The Neumann gap of a polyomino of 25 squares

· · A · · · ·
· B C · D E F
G H I J K · ·
· L M N · · ·
O P Q R S T U
V W X · Y · ·

With ∂ψ/∂n = 0 on the boundary of these 25 unit squares, the continuum −∇² has λ₁ = 0. Bound λ₂. Does the Payne–Weinberger bound for convex regions survive?

Bounds are rounded outwards (lower ones down, upper ones up). Widths come from the printed bounds.

Let m be the mean of ψ on a square. Over adjacent pairs, Σ(m − m′)² ≤ ∫|∇ψ|², and the variance within the squares is at most ∫|∇ψ|²/π². Adding the variances between and within them gives 1/λ₂ ≤ 1/a + 1/π², where a is the gap of the squares' graph Laplacian.

Dropping BH, HL, JN, PQ, QR, VW and WX leaves a tree. Join every pair of squares by its path. By Cauchy–Schwarz, 25/a is at most the largest total length of the paths through one link.

link | smaller side | sizes | each side's summed distances to it | total length
IM | ABCDEFGHIJK | 11, 14 | 23, 35 | 11×14 + 14×23 + 11×35 = 861
MN | NRSTUY | 6, 19 | 13, 50 | 6×19 + 19×13 + 6×50 = 661
NR | RSTUY | 5, 20 | 8, 69 | 5×20 + 20×8 + 5×69 = 605
IJ | DEFJK | 5, 20 | 10, 57 | 5×20 + 20×10 + 5×57 = 585
LM | LOPVW | 5, 20 | 8, 56 | 5×20 + 20×8 + 5×56 = 540
RS | STUY | 4, 21 | 4, 89 | 4×21 + 21×4 + 4×89 = 524
JK | DEFK | 4, 21 | 6, 77 | 4×21 + 21×6 + 4×77 = 518
LP | OPVW | 4, 21 | 4, 76 | 4×21 + 21×4 + 4×76 = 472
DK | DEF | 3, 22 | 3, 98 | 3×22 + 22×3 + 3×98 = 426
CI | ABC | 3, 22 | 2, 67 | 3×22 + 22×2 + 3×67 = 311
DE | EF | 2, 23 | 1, 120 | 2×23 + 23×1 + 2×120 = 309
ST | TU | 2, 23 | 1, 111 | 2×23 + 23×1 + 2×111 = 291
OP | OV | 2, 23 | 1, 98 | 2×23 + 23×1 + 2×98 = 265
HI | GH | 2, 23 | 1, 69 | 2×23 + 23×1 + 2×69 = 207
MQ | QX | 2, 23 | 1, 66 | 2×23 + 23×1 + 2×66 = 201
EF | F | 1, 24 | 0, 143 | 24 + 143 = 167
TU | U | 1, 24 | 0, 134 | 24 + 134 = 158
OV | V | 1, 24 | 0, 121 | 24 + 121 = 145
SY | Y | 1, 24 | 0, 113 | 24 + 113 = 137
PW | W | 1, 24 | 0, 100 | 24 + 100 = 124
GH | G | 1, 24 | 0, 92 | 24 + 92 = 116
AC | A | 1, 24 | 0, 90 | 24 + 90 = 114
BC | B | 1, 24 | 0, 90 | 24 + 90 = 114
QX | X | 1, 24 | 0, 89 | 24 + 89 = 113

So a ≥ 25/861 and λ₂ ≥ 0.0289. The full Laplacian has the diagonal (1, 2, 3, 2, 2, 1, 1, 4, 4, 3, 2, 3, 4, 3, 2, 4, 4, 3, 3, 2, 1, 2, 3, 2, 1). With 0.0997 taken off it, the pivots are 0.900, 1.90, 1.26, 1.90, 1.37, 0.173, 0.900, 2.04, 2.13, 2.43, −0.089, 2.34, 3.25, 4.29, 1.90, 2.87, 3.14, 2.36, 2.48, 1.50, 0.232, 1.26, 1.33, 0.397, 0.0021. Only K's is negative, so a > 0.0997 and λ₂ ≥ 0.0987. From above, try a bilinear ψ with these corner values:

  ·   ·   3   3   ·   ·   ·   ·
  ·   2   3   3  16  18  22  24
  1   1   2   3  11  16  22  24
  1   0   0   2   6  12   ·   ·
 −4  −3  −2  −2  −6 −14 −18 −19
 −4  −4  −4  −4 −10 −13 −18 −19
 −4  −4  −4  −4 −13 −12   ·   ·

Summed from A to Y, ∫|∇ψ|² = (0 + 12 + 4 + 156 + 160 + 24 + 4 + 16 + 28 + 286 + 304 + 40 + 64 + 448 + 4 + 16 + 24 + 208 + 220 + 124 + 6 + 0 + 0 + 0 + 28)/6 = 1088/3, ∫ψ² = (324 + 150 + 274 + 8448 + 13768 + 19056 + 22 + 28 + 124 + 1228 + 4708 + 76 + 40 + 208 + 508 + 388 + 336 + 1192 + 4264 + 8992 + 12324 + 576 + 576 + 576 + 5194)/36 = 20845/9 and ∫ψ = −3/4. Without its mean, ψ gives λ₂ ≤ 0.157. On triangles of diameter h, Crouzeix–Raviart elements with Liu's correction, and conforming linear ones, give these lower and upper bounds:

h | edges | lower | upper | width/upper | time
1 | 169 | 0.116 | 0.159 | 27% | 10 ms
1/2 | 638 | 0.126 | 0.144 | 13% | 20 ms
1/4 | 2476 | 0.1314 | 0.1382 | 4.9% | 50 ms
1/8 | 9752 | 0.1333 | 0.1360 | 2.0% | 0.4 s (also bounding λ₃ to λ₆)

The farthest corners are 7 apart across and 5 in height. For a convex region, Payne and Weinberger would give λ₂ ≥ π²/74 ≥ 0.13337. The enclosure doesn't decide whether it holds here.